Raising a lower bound with many small moment matrices: one C–H σ bond and one Ge–C σ bond of germene with its C–H4 bond stretched to 1.90 Å

Germene (CH₄Ge, SMILES C=[GeH2]), with its C–H4 bond stretched from 1.08 to 1.90 Å. Bond lengths in Å: C–Ge 1.80. We keep 4 electrons in 4 localized RHF/def2-SVP orbitals, and freeze the other 38. Filled in the mean field: 1 = σ(C–Ge), 2 = σ(C–H4). Empty: 3 = σ*(C–H4), 4 = σ*(C–Ge).

Let a_p and b_p remove an up and a down electron from orbital p, and E_pq = a_p†a_q + b_p†b_q. Then H = Σ h_pq E_pq + ½ Σ (pq|rs) (E_pq E_rs − δ_qr E_ps) is defined by these rounded integrals, with h_pq = h_qp and (pq|rs) = (qp|rs) = (rs|pq). Any others are set to zero. That can drop small repulsion integrals, apart from their mean field, which we add to h. With that and the rounding, this H is only a model of the active space. Energies are in millihartree.
h11 = −1981, h22 = −1510, h33 = −1340, h44 = −1019, h12 = −59, h13 = −40, h14 = −213, h23 = −201, h24 = 1, h34 = −39
(11|11) = 610, (11|22) = 334, (11|33) = 376, (11|44) = 486, (22|22) = 457, (22|33) = 473, (22|44) = 288, (33|33) = 526, (33|44) = 324, (44|44) = 434
(12|12) = 26, (13|13) = 27, (14|14) = 100, (23|23) = 159, (24|24) = 11, (34|34) = 16
(11|12) = −18, (11|13) = −6, (11|14) = 94, (11|23) = 119, (11|24) = 10, (11|34) = −8, (22|12) = 33, (22|13) = 23, (22|14) = 61, (22|23) = −12, (22|24) = −12, (22|34) = 3, (33|12) = 30, (33|13) = 22, (33|14) = 89, (33|23) = 7, (33|24) = −14, (33|34) = −2, (44|12) = −15, (44|13) = −5, (44|14) = 63, (44|23) = 98, (44|24) = 9, (44|34) = −9
(12|13) = 25, (12|14) = 9, (12|24) = 3, (12|34) = 13, (13|14) = 5, (13|23) = 8, (13|24) = 8, (13|34) = 16, (14|23) = 46, (14|24) = −10, (14|34) = −7, (23|24) = 4, (23|34) = −9, (24|34) = 10

E₀ is the lowest energy of this finite-basis H for N↑ = 2 up and N↓ = 2 down electrons. Write u_p = a_p†a_p and d_p = b_p†b_p for the occupations. ⟨H⟩ is linear in the moments, the expectation values of normal-ordered products, which make up the reduced density matrices (RDMs). As H is real, we can take the state to be real, so that a product and its adjoint have the same moment. We also average every state over exchanging up and down, so that ⟨d1⟩ = ⟨u1⟩ and so on. Minimizing ⟨H⟩ over all values of the moments that meet a chosen set of necessary conditions is a semidefinite program, and gives a lower bound (the variational 2-RDM method, or bootstrap).

The N-representability conditions that we impose are:
- Sum rules: ⟨(N↑ − 2)X⟩ = ⟨(N↓ − 2)X⟩ = 0, where X is 1, a_p†a_q or b_p†b_q.
- Box bounds: a product of occupations has a moment between 0 and 1, and any other moment is within ±0.5.
- ⟨A†A⟩ ≥ 0 for each single operator A that is a product of one or two creators or annihilators.
- The square O†O has ⟨O†O⟩ ≥ 0 for every real combination O of the operators in a chosen basis, so that their moment matrix ⟨A†B⟩ is positive semidefinite. It has a block for each way of changing N↑ and N↓, up to exchanging them: a†a (with b†b and 1), a†b, aa, ba, a†a†, a†b†, a and a†. Complete blocks give the P (pair), Q (hole pair) and G (particle–hole) conditions.

This H is small enough to diagonalize, so we do that first. To make a trial state, we take the main kets of the exact lowest state, and optimize and round their amplitudes. This trial state, which we don't normalize, gives an upper bound. In its kets, pq creates the singlet pair a_p†b_q† + a_q†b_p†, and pp creates a_p†b_p†.
ψ = 500|11 22⟩ − 128|11 33⟩ − 31|22 44⟩ − 10|11 34⟩ + 9|33 44⟩ − 8|14 23⟩ − 7|22 33⟩ + 6|12 34⟩ + 5|11 23⟩ − 4|11 44⟩ − 4|12 44⟩ + 4|14 33⟩ − 2|22 34⟩
Its energy is U ≈ −4682.777, and its correlation energy, counted from its first ket, is 52. The orbitals hold 1.99, 1.87, 0.13 and 0.01 electrons. By the gap we mean U minus the lower bound, and by a gain or loss a rise or fall of the lower bound. We also solve with complete blocks beforehand, and use that bound and E₀ to judge our progress and decide when to stop.

We start with these operators in the basis:
Complete blocks: a†a†, a†b†
The bound is then −4824.0.

Small matrices are cheaper than large ones, so instead of enlarging that basis we now choose small sets of operators of one type, and require each set's own moment matrix to be positive semidefinite. Sets may overlap. A step can start a new set, extend one, or merge two, and its cost is the number of new entries below the diagonal. At each step we look for moves that would rule out the current minimizer, and shortlist them by cheap estimates that use ψ. We try each candidate by solving again, and keep the one that gains most for its cost. Those that we show or work through are picked afterwards: the best of each sort of move, and a random sample of the others. Choices are made before rounding, and ties or very near ties are broken arbitrarily. Gains, losses and computed bounds follow from the rounded gaps, so a very small gain or loss shows as zero. Moments, matrix entries, weights and other diagnostics are each rounded from unrounded values, so they can disagree in the last digits, or show as zero when small. Numbers are computed in floating point unless they are called proved. Proved bounds are rounded outwards, and the windows between them come from the printed numbers, as do percentages. By the minimizer we mean the optimal moments, taken near their analytic centre if they aren't unique.

Steps 1 to 9, showing only what we keep:
step | gap | choice | cost | gain
1 | 141.2 | start {a2†b4, a3†b4} | 1 | 34.7
2 | 106.5 | start {a3†b4, a4†b3} | 1 | 13.5
3 | 93.0 | start {a3†b3, a3†b4} | 1 | 11.2
4 | 81.8 | start {a3†b3, a4†b4} | 1 | 11.1
5 | 70.7 | start {b4a1, b4a3} | 1 | 3.8
6 | 66.9 | start {b2a2, b3a3} | 1 | 4.7
7 | 62.2 | start {b3a2, b3a4} | 1 | 3.5
8 | 58.7 | start {a3†a2, b1†b4, b2†b3} | 3 | 11.2
9 | 47.5 | add a1†a4 to {a3†a2, b1†b4, b2†b3} | 3 | 9.2

The dual solution is a certificate: it writes ⟨H⟩ as the bound plus nonnegative terms, such as weighted squares. A term's slack is its value in ψ, so the slacks add up to the gap and show where the bound, or ψ, falls short. In a tight certificate, an operator's square can therefore have a large weight only if the operator nearly annihilates ψ. A certificate's split into squares isn't unique, so squares that we quote in different places can come from different splits.

Step 10. The gap is 38.3. We try 18 candidates, and show 8.
Terms with most slack, taking at most one from each block: the square of a1†b1† − 0.73 a1†b4† − 0.73 a4†b1† + 0.6 a2†b4† + … with weight 53 has 11; the square of a1†a4 + 0.92 b2†b3 + 0.78 b1†b4 + 0.42 a3†a2 with weight 155 has 5.
The off-diagonal moments that lower the minimizer's energy most, relative to ψ, are ⟨a1†b1†b4a4⟩ = −0.14 (−0.06 in ψ; coefficient 200 in ⟨H⟩, counting every term with this moment), ⟨a1†a2†a4a3⟩ = 0.12 (0.02 in ψ; coefficient −152 in ⟨H⟩), ⟨d1a1†a4⟩ = −0.036 (−0.002 in ψ; coefficient 376 in ⟨H⟩) and ⟨a2†b4†b3a4⟩ = −0.24 (0.00 in ψ; coefficient 40 in ⟨H⟩).
candidate | a violated O | ⟨O†O⟩ | in ψ | cost | gain
merge {a2†b4, a3†b4} and {a3†b3, a3†b4} | a2†b4 + a3†b3 | −0.14 | 0.004 | 1 | 1.9
add a1†b4 to {a3†b3, a3†b4} | a1†b4 − a3†b3 | −0.17 | 0.005 | 2 | 4.6
add a3†b2 to {a3†b3, a4†b4} | a4†b4 − 0.2 a3†b2 | −0.048 | 0.039 | 2 | 3.1
add b2a4 to {b4a1, b4a3} | b4a3 + b2a4 | −0.45 | 0.006 | 2 | 7.2
add b4a2 to {b3a2, b3a4} | b4a2 + b3a4 | −0.45 | 0.006 | 2 | 7.3
start {a1†a3, b4†b3} | a1†a3 + 0.8 b4†b3 | −0.10 | 0.041 | 1 | 2.3
start {a4†a3, b1†b3} | b1†b3 + 0.8 a4†a3 | −0.10 | 0.041 | 1 | 2.3
start {b4a2, b3a4} | b4a2 + b3a4 | −0.45 | 0.006 | 1 | 7.2
We start {b4a2, b3a4}.

Step 11. The gap is 31.1. We try 21 candidates, and show 5.
candidate | a violated O | ⟨O†O⟩ | in ψ | cost | gain
merge {a2†b4, a3†b4} and {a3†b3, a3†b4} | a2†b4 + a3†b3 | −0.12 | 0.004 | 1 | 1.7
add b4†b1 to {a1†a4, a3†a2, b1†b4, b2†b3} | a1†a4 + 0.7 b2†b3 + 0.3 a3†a2 + 0.2 b4†b1 | −0.042 | 0.028 | 4 | 5.7
add b2a3 to {b4a2, b3a4} | b3a4 − 0.9 b2a3 | −0.11 | 0.003 | 2 | 1.7
start {a1†b4, a3†b3} | a1†b4 − a3†b3 | −0.11 | 0.005 | 1 | 1.3
start {b4a2, b3a3} | b4a2 − 0.8 b3a3 | −0.10 | 0.043 | 1 | 0.3
We merge {a2†b4, a3†b4} and {a3†b3, a3†b4}.

Step 12. The gap is 29.36. We try 25 candidates, and show 7.
candidate | a violated O | ⟨O†O⟩ | in ψ | cost | gain
add b3†b2 to {a1†a4, a3†a2, b1†b4, b2†b3} | a1†a4 + b1†b4 + 0.2 a3†a2 + 0.2 b3†b2 | −0.017 | 0.053 | 4 | 3.31
add b4†b1 to {a1†a4, a3†a2, b1†b4, b2†b3} | a1†a4 + 0.7 b2†b3 + 0.3 a3†a2 + 0.2 b4†b1 | −0.041 | 0.028 | 4 | 5.63
start {a1†a3, b4†b3} | a1†a3 + 0.8 b4†b3 | −0.053 | 0.041 | 1 | 0.50
start {a3†a4, b1†b3} | a3†a4 + 0.8 b1†b3 | −0.052 | 0.0057 | 1 | 0.52
start {a3†a4, b2†b3} | a3†a4 − 0.7 b2†b3 | −0.083 | 0.036 | 1 | 0.34
start {a1†b4, a3†b3} | a1†b4 − a3†b3 | −0.10 | 0.005 | 1 | 1.02
start {b3a1, b4a3, b3a4} | b4a3 + 0.8 b3a1 + 0.7 b3a4 | −0.11 | 0.041 | 3 | 1.42
We add b4†b1 to {a1†a4, a3†a2, b1†b4, b2†b3}.

Step 13. The gap is 23.73. We try 25 candidates, and show 5.
Terms with most slack: the square of a1†b1† − 0.78 a1†b4† − 0.78 a4†b1† + 0.25 a2†b3† + … with weight 128 has 6; the square of b2†b3 + 0.98 a1†a4 + 0.74 b1†b4 + 0.37 a3†a2 + … with weight 145 has 2.7; the square of a2†a3† + 0.61 a2†a4† + 0.55 a1†a2† + 0.54 a1†a4† + … with weight 116 has 1.6.
Off the diagonal, the energy is lowered most by ⟨a1†b2†b3a4⟩ = −0.10 (−0.03 in ψ; coefficient 184 in ⟨H⟩), ⟨d1a1†a4⟩ = −0.035 (−0.002 in ψ; coefficient 376 in ⟨H⟩), ⟨d3a1†a4⟩ = −0.032 (−0.002 in ψ; coefficient 356 in ⟨H⟩) and ⟨a1†b1†b4a4⟩ = −0.12 (−0.06 in ψ; coefficient 200 in ⟨H⟩).
candidate | a violated O | ⟨O†O⟩ | in ψ | cost | gain
add a1†b4 to {a3†b3, a4†b4} | a1†b4 − a3†b3 | −0.10 | 0.005 | 2 | 2.14
start {a1†a3, b4†b3} | a1†a3 + 0.7 b4†b3 | −0.045 | 0.031 | 1 | 0.45
start {a4†a3, b1†b3} | b1†b3 + 0.7 a4†a3 | −0.045 | 0.031 | 1 | 0.45
start {a1†b4, a3†b3} | a1†b4 − a3†b3 | −0.10 | 0.005 | 1 | 1.02
start {b3a1, b4a3} | b4a3 + 0.7 b3a1 | −0.047 | 0.032 | 1 | 0.51
We add a1†b4 to {a3†b3, a4†b4}.

Step 14. The gap is 21.59. We try 21 candidates, and show 6.
The minimizer has ⟨a2†b4†b2a4⟩ = −0.044 (0.00 in ψ; coefficient 22 in ⟨H⟩) and ⟨u2d4⟩ = 0.003. For O = b4a2 + b2a4,
⟨O†O⟩ = 2⟨u2d4⟩ + 2⟨a2†b4†b2a4⟩ = 0.006 − 0.088 = −0.082, against 0.0073 in ψ.
candidate | a violated O | ⟨O†O⟩ | in ψ | cost | gain
merge {b4a1, b4a3} and {b2a2, b3a3} | b3a3 + 0.9 b4a1 + 0.2 b2a2 | −0.073 | 0.0046 | 4 | 1.64
add a4†a1 to {a1†a4, a3†a2, b1†b4, b2†b3, b4†b1} | b1†b4 + 0.8 b2†b3 + 0.3 a3†a2 + 0.2 a4†a1 | −0.036 | 0.019 | 5 | 4.12
add b4a4 to {b2a2, b3a3} | b3a3 + 0.8 b4a4 + 0.3 b2a2 | −0.039 | 0.0054 | 2 | 0.69
add b2a1 to {b3a2, b3a4} | b3a4 − 0.6 b3a2 + 0.1 b2a1 | −0.010 | 0.0063 | 2 | 0.53
add b2a4 to {b4a2, b3a4} | b4a2 + b2a4 | −0.082 | 0.0073 | 2 | 0.70
start {a1†a3, b3†b4} | a1†a3 + b3†b4 | −0.076 | 0.0061 | 1 | 0.68
We add a4†a1 to {a1†a4, a3†a2, b1†b4, b2†b3, b4†b1}.

Step 15. The gap is 17.47. We try 20 candidates, and show 7.
Slack in each block or other part of the certificate, leaving out any that rounds to zero: a†a 2.4, a†b 1.8, ba 0.5, a†a† 2.0, a†b† 10.8.
Terms with most slack: the square of a1†b4† + a4†b1† − 0.41 a2†b4† − 0.41 a4†b2† + … with weight 71 has 4.4; the square of b1†b4 + 0.95 a1†a4 + 0.95 b2†b3 + 0.37 a3†a2 + … with weight 141 has 2.4; the square of a2†a3† + 0.79 a1†a3† + 0.72 a1†a4† + 0.61 a2†a4† + … with weight 123 has 1.5.
The minimizer has ⟨a1†b4†b3a3⟩ = −0.053 (0.00 in ψ; coefficient 64 in ⟨H⟩), ⟨u1d4⟩ = 0.008 and ⟨u3d3⟩ = 0.06. For O = b1a4 + 0.6 b3a3,
⟨O†O⟩ = ⟨u1d4⟩ + 0.36⟨u3d3⟩ + 1.2⟨a1†b4†b3a3⟩ = 0.008 + 0.022 − 0.064 = −0.034, against 0.024 in ψ.
candidate | a violated O | ⟨O†O⟩ | in ψ | cost | gain
merge {b4a1, b4a3} and {b2a2, b3a3} | b4a1 + b3a3 + 0.2 b2a2 | −0.089 | 0.0049 | 4 | 1.72
add a2†b2 to {a1†b4, a3†b3, a4†b4} | a2†b2 − a4†b4 | −0.10 | 0.002 | 3 | 0.75
add b3a3 to {b4a1, b4a3} | b4a1 + 0.6 b3a3 | −0.032 | 0.024 | 2 | 1.41
add b1a4 to {b2a2, b3a3} | b3a3 + b1a4 + 0.2 b2a2 | −0.089 | 0.0049 | 2 | 1.35
start {a1†a3, b3†b4} | a1†a3 + b3†b4 | −0.089 | 0.0061 | 1 | 1.05
start {a1†b3, a3†b4} | a1†b3 − a3†b4 | −0.089 | 0.0054 | 1 | 1.04
start {b3a3, b1a4} | b1a4 + 0.6 b3a3 | −0.034 | 0.024 | 1 | 0.59
We start {a1†a3, b3†b4}.

Step 16. The gap is 16.42. We try 18 candidates, and show 5.
Off the diagonal, the energy is lowered most by ⟨d1a1†a4⟩ = −0.035 (−0.002 in ψ; coefficient 376 in ⟨H⟩), ⟨a2†a3⟩ = 0.018 (0.007 in ψ; coefficient −804 in ⟨H⟩), ⟨a1†b2†b3a4⟩ = −0.06 (−0.03 in ψ; coefficient 184 in ⟨H⟩) and ⟨a1†b1†b4a4⟩ = −0.096 (−0.062 in ψ; coefficient 200 in ⟨H⟩).
The minimizer has ⟨a2†b4†b3a3⟩ = 0.11 (0.00 in ψ; coefficient −36 in ⟨H⟩), ⟨u2d4⟩ = 0.01 and ⟨u3d3⟩ = 0.07. For O = b4a2 − 0.8 b3a3,
⟨O†O⟩ = ⟨u2d4⟩ + 0.64⟨u3d3⟩ − 1.6⟨a2†b4†b3a3⟩ = 0.010 + 0.045 − 0.176 = −0.121, against 0.043 in ψ.
candidate | a violated O | ⟨O†O⟩ | in ψ | cost | gain
add b4a2 to {b2a2, b3a3} | b4a2 − 0.8 b3a3 | −0.12 | 0.043 | 2 | 0.97
add b3a3 to {b4a2, b3a4} | b4a2 − 0.8 b3a3 | −0.12 | 0.043 | 2 | 1.01
start {a2†b2, a2†b4, a4†b4} | a2†b2 − a4†b4 − 0.8 a2†b4 | −0.14 | 0.003 | 3 | 1.57
start {b4a2, b3a3} | b4a2 − 0.8 b3a3 | −0.12 | 0.043 | 1 | 0.62
start {b4a2, b3a3, b2a4} | b4a2 − b3a3 + b2a4 | −0.44 | 0.069 | 3 | 2.28
We start {b4a2, b3a3, b2a4}.

Step 17. The gap is 14.14. We try 18 candidates, and show 6.
The minimizer has ⟨a1†b4†b3a4⟩ = 0.036 (0.00 in ψ; coefficient −28 in ⟨H⟩), ⟨u1d4⟩ = 0.006 and ⟨u3d4⟩ = 0.010. For O = b4a1 − 0.9 b3a4,
⟨O†O⟩ = ⟨u1d4⟩ + 0.81⟨u3d4⟩ − 1.8⟨a1†b4†b3a4⟩ = 0.006 + 0.008 − 0.065 = −0.051, against 0.0031 in ψ.
candidate | a violated O | ⟨O†O⟩ | in ψ | cost | gain
merge {b4a2, b3a4} and {b4a2, b3a3, b2a4} | b3a4 + 0.8 b4a2 + 0.8 b2a4 − 0.5 b3a3 | −0.030 | 0.017 | 2 | 0.53
add b3a4 to {b4a1, b4a3} | b4a1 − 0.9 b3a4 | −0.051 | 0.0031 | 2 | 0.39
add b4a1 to {b2a2, b3a3} | b3a3 + 0.7 b4a1 + 0.3 b2a2 | −0.0063 | 0.0029 | 2 | 0.40
add b4a4 to {b2a2, b3a3} | b3a3 + 0.9 b4a4 + 0.3 b2a2 | −0.050 | 0.0062 | 2 | 0.66
add b3a4 to {b4a2, b3a3, b2a4} | b3a4 + 0.8 b4a2 + 0.8 b2a4 − 0.5 b3a3 | −0.030 | 0.017 | 3 | 0.53
start {b4a1, b3a4} | b4a1 − 0.9 b3a4 | −0.051 | 0.0031 | 1 | 0.34
We start {b4a1, b3a4}.

Step 18. The gap is 13.80. We try 22 candidates, and show 9.
The minimizer has ⟨a2†b3†b4a4⟩ = −0.025 (0.000 in ψ; coefficient 40 in ⟨H⟩), ⟨u2d3⟩ = 0.006, ⟨u4d4⟩ = 0.01 and ⟨a2†b3†b2a3⟩ = −0.007. For O = b4a4 + 0.8 b3a2 + 0.8 b2a3,
⟨O†O⟩ = ⟨u4d4⟩ + 1.28⟨u2d3⟩ + 3.2⟨a2†b3†b4a4⟩ + 1.28⟨a2†b3†b2a3⟩ = 0.010 + 0.008 − 0.080 − 0.009 = −0.071, against 0.0066 in ψ.
candidate | a violated O | ⟨O†O⟩ | in ψ | cost | gain
merge {b2a2, b3a3} and {b4a1, b3a4} | b3a3 − 0.8 b3a4 + 0.6 b4a1 + 0.3 b2a2 | −0.037 | 0.0051 | 4 | 0.88
merge {b4a2, b3a4} and {b4a2, b3a3, b2a4} | b3a4 + 0.8 b4a2 + 0.8 b2a4 − 0.5 b3a3 | −0.031 | 0.017 | 2 | 0.54
add b2†b4 to {a1†a4, a3†a2, a4†a1, b1†b4, b2†b3, b4†b1} | b2†b3 − b2†b4 + 0.3 a3†a2 + 0.1 a4†a1 | −0.020 | 0.010 | 6 | 1.04
add b4a4 to {b2a2, b3a3} | b3a3 + 0.9 b4a4 + 0.3 b2a2 | −0.050 | 0.0062 | 2 | 0.66
add b4a4 to {b3a2, b3a4} | b3a2 + 0.9 b4a4 | −0.032 | 0.0044 | 2 | 0.25
start {b3a2, b2a3, b4a4} | b4a4 + 0.8 b3a2 + 0.8 b2a3 | −0.071 | 0.0066 | 3 | 0.58
start {b3a2, b2a4} | b3a2 − b2a4 | −0.017 | 0.0055 | 1 | 0.04
start {b3a2, b4a4} | b3a2 + 0.9 b4a4 | −0.032 | 0.0044 | 1 | 0.17
start {b4a2, b2a3} | b4a2 − b2a3 | −0.017 | 0.0055 | 1 | 0.04
We add b4a4 to {b2a2, b3a3}.

Step 19. The gap is 13.14. We try 20 candidates, and show 5.
The minimizer has ⟨a1†b4†b3a4⟩ = 0.0086 (0.000 in ψ; coefficient −28 in ⟨H⟩), ⟨d3a2†a4⟩ = 0.0074 (0.000 in ψ; coefficient −56 in ⟨H⟩), ⟨u1d4⟩ = 0.006, ⟨u2d3⟩ = 0.004, ⟨u3d4⟩ = 0.013 and ⟨a1†b4†b3a2⟩ = −0.0020. For O = b4a1 + b3a2 − 0.9 b3a4,
⟨O†O⟩ = ⟨u1d4⟩ + ⟨u2d3⟩ + 0.81⟨u3d4⟩ + 2⟨a1†b4†b3a2⟩ − 1.8⟨a1†b4†b3a4⟩ − 1.8⟨d3a2†a4⟩ = 0.0060 + 0.0040 + 0.0105 − 0.0040 − 0.0155 − 0.0133 = −0.0123, against 0.0036 in ψ.
candidate | a violated O | ⟨O†O⟩ | in ψ | cost | gain
merge {a3†b4, a4†b3} and {a2†b4, a3†b3, a3†b4} | a2†b4 − a3†b4 − 0.7 a4†b3 − 0.6 a3†b3 | −0.032 | 0.028 | 2 | 0.56
merge {b3a2, b3a4} and {b4a1, b3a4} | b4a1 + b3a2 − 0.9 b3a4 | −0.012 | 0.0036 | 1 | 0.24
add b3a2 to {b2a2, b3a3, b4a4} | b3a2 + b4a4 | −0.042 | 0.0052 | 3 | 0.91
add b2a3 to {b2a2, b3a3, b4a4} | b2a3 + b4a4 | −0.042 | 0.0052 | 3 | 0.91
start {b3a2, b4a4} | b3a2 + b4a4 | −0.042 | 0.0052 | 1 | 0.22
We add b3a2 to {b2a2, b3a3, b4a4}.

Steps 20 to 24, showing only what we keep:
step | gap | choice | cost | gain
20 | 12.23 | start {b1a1, b4a4} | 1 | 0.42
21 | 11.81 | add b3†b2 to {a1†a4, a3†a2, a4†a1, b1†b4, b2†b3, b4†b1} | 6 | 1.75
22 | 10.06 | add b2a4 to {b4a1, b4a3} | 2 | 0.55
23 | 9.51 | merge {b2a2, b3a2, b3a3, b4a4} and {b1a1, b4a4} | 3 | 0.76
24 | 8.75 | add d3 to {a1†a4, a3†a2, a4†a1, b1†b4, b2†b3, b3†b2, b4†b1} | 7 | 1.58

We stop here to keep the program small. We end with 11 sets and 55 entries, for which the bound is −4689.95 and the gap is 7.17:
set | loss if removed
a1†a3, b3†b4 | 2.26
a1†a4, a3†a2, a4†a1, b1†b4, b2†b3, b3†b2, d3, b4†b1 | 34.0
a3†b4, a4†b3 | 0.00
a2†b4, a3†b3, a3†b4 | 10.72
a1†b4, a3†b3, a4†b4 | 17.15
b3a2, b3a4 | 7.07
b4a2, b3a4 | 0.00
b4a2, b3a3, b2a4 | 2.20
b4a1, b3a4 | 0.76
b4a1, b4a3, b2a4 | 3.80
b1a1, b2a2, b3a2, b3a3, b4a4 | 7.80
Merging all the sets of each type would take 105 entries and leave a gap of 5.16.

Completing every block, which gives all of P, Q and G, would leave a gap of 1.332. Adding the T1 and T2 conditions as well, ⟨O†O + OO†⟩ ≥ 0 for every cubic O, would leave 0.140.

The sum-of-squares certificate for the conditions that we chose, rounded to rational numbers and verified in exact arithmetic, proves E₀ ≥ −4689.95. These are some of its main squares:
weight | operator | slack
597 | a2†a3† + 0.17 a2†a4† + 0.12 a1†a3† − 0.07 a1†a2† + … | 0.4
416 | a1†b1† + 0.08 a4†b4† − 0.07 a1†b3† − 0.07 a3†b1† + … | 0.4
402 | a1†a4 + 0.59 b1†b4 + 0.29 b2†b3 + 0.12 a3†a2 + … | 0.8
306 | b3a3 − 0.47 b3a2 + 0.27 b2a2 + 0.05 b4a4 + … | 0.3
240 | a2†b2† − 0.37 a2†b3† − 0.37 a3†b2† + 0.25 a3†b3† + … | 0.2
104 | b1†b4 + 0.15 b2†b3 + 0.1 a3†a2 + 0.09 a4†a1 + … | 0.1
Since a2†a3† puts an electron into the nearly full σ(C–H4), it nearly annihilates ψ, and its square averages to only 0.0006 there.
To see why a1†b1† and a4†b4† go together, note that a1†b1†|22 44⟩ = a4†b4†|11 22⟩. These kets have amplitudes −31 and 500 in ψ, so they cancel in a1†b1† + 0.062 a4†b4†. Its square averages to 0.00022 in ψ, against 0.0041 for a1†b1† alone.
Since a1†a4 puts an electron into the nearly full σ(C–Ge), it nearly annihilates ψ, and its square averages to only 0.0050 there.

With the trial state, we have proved −4689.95 ≤ E₀ ≤ −4682.77, a window of 7.18, or 14% of ψ's correlation energy. Our earlier diagonalization gave E₀ ≈ −4682.92, so the lower bound is off by 7.03 and the upper by 0.15.